Contact forces on a line: energy bounds for ABCD with masses 1 : 6 : 6 : 3

Particles on a continuous line, at zero total momentum, have H = Σpᵢ²/2mᵢ − Σgᵢⱼ δ(xᵢ − xⱼ), with ħ = 1, masses m_A = 1, m_B = 6, m_C = 6 and m_D = 3, and couplings g_AB = 1, g_AC = 4, g_AD = 2, g_BC = 1, g_BD = 3 and g_CD = −1. Bound the bottom E of the spectrum of ABCD, and test its stability.

Bounds given as decimals are rounded outwards (lower ones down, upper ones up), and decimal values of ε down. Percentages come from the printed numbers.

Pairs. If the kinetic energy is shared out as Σaᵢⱼpᵢⱼ², with pᵢⱼ conjugate to xᵢ − xⱼ, each attractive pair contributes at least −g²/4a. With μ the reduced mass, the naive a = 1/(6μ) drops the pairs' overall motion, and Hall and Post's a = (mᵢ + mⱼ)/(2μΣm) does not. Their optimized version also mixes spectators' momenta into each pᵢⱼ (particles are numbered alphabetically). Percentages are gaps to the best upper bound, relative to its size.
The attractive pairs AB, AC, AD, BC and BD get a = (7/36, 7/36, 2/9, 1/18, 1/12) and E ≥ −9/7 − 144/7 − 9/2 − 9/2 − 27 = −405/7 (164%), or a = (49/192, 49/192, 1/6, 1/8, 9/64) and E ≥ −48/49 − 768/49 − 6 − 2 − 16 = −1992/49 (85%). With p₁₂ = (p₁ − p₂)/2 − (39/274)p₃ − (95/274)p₄, p₁₃ = (p₁ − p₃)/2 − (59/234)p₂ − (2/9)p₄, p₁₄ = (p₁ − p₄)/2 − (81/302)p₂ − (9/151)p₃, p₂₃ = (p₂ − p₃)/2 − (5/39)p₁ + (43/156)p₄ and p₂₄ = (p₂ − p₄)/2 + (1/8)p₁ + (3/16)p₃, the shares can be a = (0.11949, 0.44377, 0.24511, 0.090996, 0.22900), rounded down, and E ≥ −27.76 (26%).

Orderings. Cut space into the orderings of the particles, and split each contact's g into shares y and y′ for the two orderings that meet there. In one ordering, give the particles numbers u that step up by y from left to right. Completing the squares |∂ᵢΨ + 2mᵢuᵢΨ|², with Σmu shifted to 0, absorbs those shares and leaves the energy ε = −2[Σmu² − (Σmu)²/Σm], so E ≥ min ε. One choice is y = g/2. Another is Barta's, 2mᵢuᵢ = −∂ᵢ ln ψ for ψ = exp(−Σκᵢⱼ|xᵢ − xⱼ|) with κ = μg, and then ε is ψ's local energy. Mirror images are counted together.
Here κ = 6/7 (AB), 24/7 (AC), 3/2 (AD), 3 (BC), 6 (BD) and −2 (CD).
ordering | ε for y = g/2 | 2mu from ψ | its ε
ABCD | −87/32 | −81/14, −57/7, 59/7, 11/2 | −1628/49
ABDC | −27/2 | −81/14, −57/7, 19/2, 31/7 | −1908/49
ACBD | −231/8 | −81/14, 17/7, −15/7, 11/2 | −1110/49
ACDB | −663/32 | −81/14, 17/7, −13/2, 69/7 | −1586/49
ADBC | −27 | −81/14, −5/2, 27/7, 31/7 | −1012/49
ADCB | −3 | −81/14, −5/2, −11/7, 69/7 | −1278/49
BACD | −1335/32 | −69/7, −57/14, 59/7, 11/2 | −1340/49
BADC | −87/8 | −69/7, −57/14, 19/2, 31/7 | −1620/49
BCAD | −57 | −69/7, 11/7, 39/14, 11/2 | −844/49
BDAC | −249/2 | −69/7, 13/2, −15/14, 31/7 | −850/49
CABD | −591/8 | −31/7, 15/14, −15/7, 11/2 | −374/49
CBAD | −33/2 | −31/7, −27/7, 39/14, 11/2 | −578/49
Halving is limited by BDAC, where u = (0, 3/2, 5/2, 9/2) and E ≥ −2[269/2 − 34²/16] = −249/2 (467%). Barta's choice is limited by ABDC, and gives E ≥ −1908/49 (77%).

Best shares. Maximizing min ε, with y + y′ ≥ g at each contact, is a convex problem, whose solution is rounded here. The last column compares its multipliers with the orderings' probabilities in the best one-term trial state, each rounded so that they add up to 1.
ordering | y | ε | probability
ABCD | 1.84, 1.2, 0.04 | −22.98 | 0.071 / 0.067
ABDC | 1.76, 1.73, −1.04 | −22.71 | 0.107 / 0.073
ACBD | 2.58, −0.2, 1.42 | −22.73 | 0.161 / 0.164
ACDB | 2.63, −1.07, 1.58 | −22.86 | 0.145 / 0.117
ADBC | 1.81, 1.27, 0.01 | −22.83 | 0.106 / 0.098
ADCB | 2.42, 0.07, 0.99 | −22.88 | 0.059 / 0.064
BACD | −0.84, 2.32, 0.14 | −22.65 | 0.035 / 0.035
BADC | −0.76, 2.87, −1.14 | −22.95 | 0.057 / 0.038
BCAD | 0.8, 1.68, −0.42 | −22.80 | 0.043 / 0.047
BDAC | 1.38, −0.87, 1.37 | −22.64 | 0.067 / 0.094
CABD | 1.42, −0.7, 1.62 | −22.76 | 0.087 / 0.131
CBAD | 0.2, 1.7, 0.19 | −22.94 | 0.062 / 0.072
So E ≥ −22.98, and with six decimals in y, E ≥ −22.81 (3.9%, 0.09 s).

Upper bounds. The state exp(−Σ c × gap between neighbours) is continuous if each rate c depends only on the two groups that the gap separates, and an ordering then has weight Π1/c, as does its mirror image.
Barta's ψ has c = 81/14 (A|BCD), 69/7 (B|ACD), 31/7 (C|ABD), 11/2 (D|ABC), 195/14 (AB|CD), 47/14 (AC|BD) and 58/7 (AD|BC), and the weighted mean of its ε gives E ≤ −20.05. Rates (5.2, 9.9, 6.5, 7.1, 13, 5.3, 9.7) give −21.60, and a sum of six such terms gives −21.95 (3.9 s).

Result. The same method bounds the fragments, whose energies are the break-up thresholds. For the whole cluster, −22.81 ≤ E ≤ −21.95. The thresholds obey E(BD) + E(AC) ≥ −15.86, E(ABD) ≥ −12.41, E(ABC) ≥ −10.56 and E(BCD) ≥ −9.42, and the rest are no lower than the last, so ABCD is stable by at least 6.0.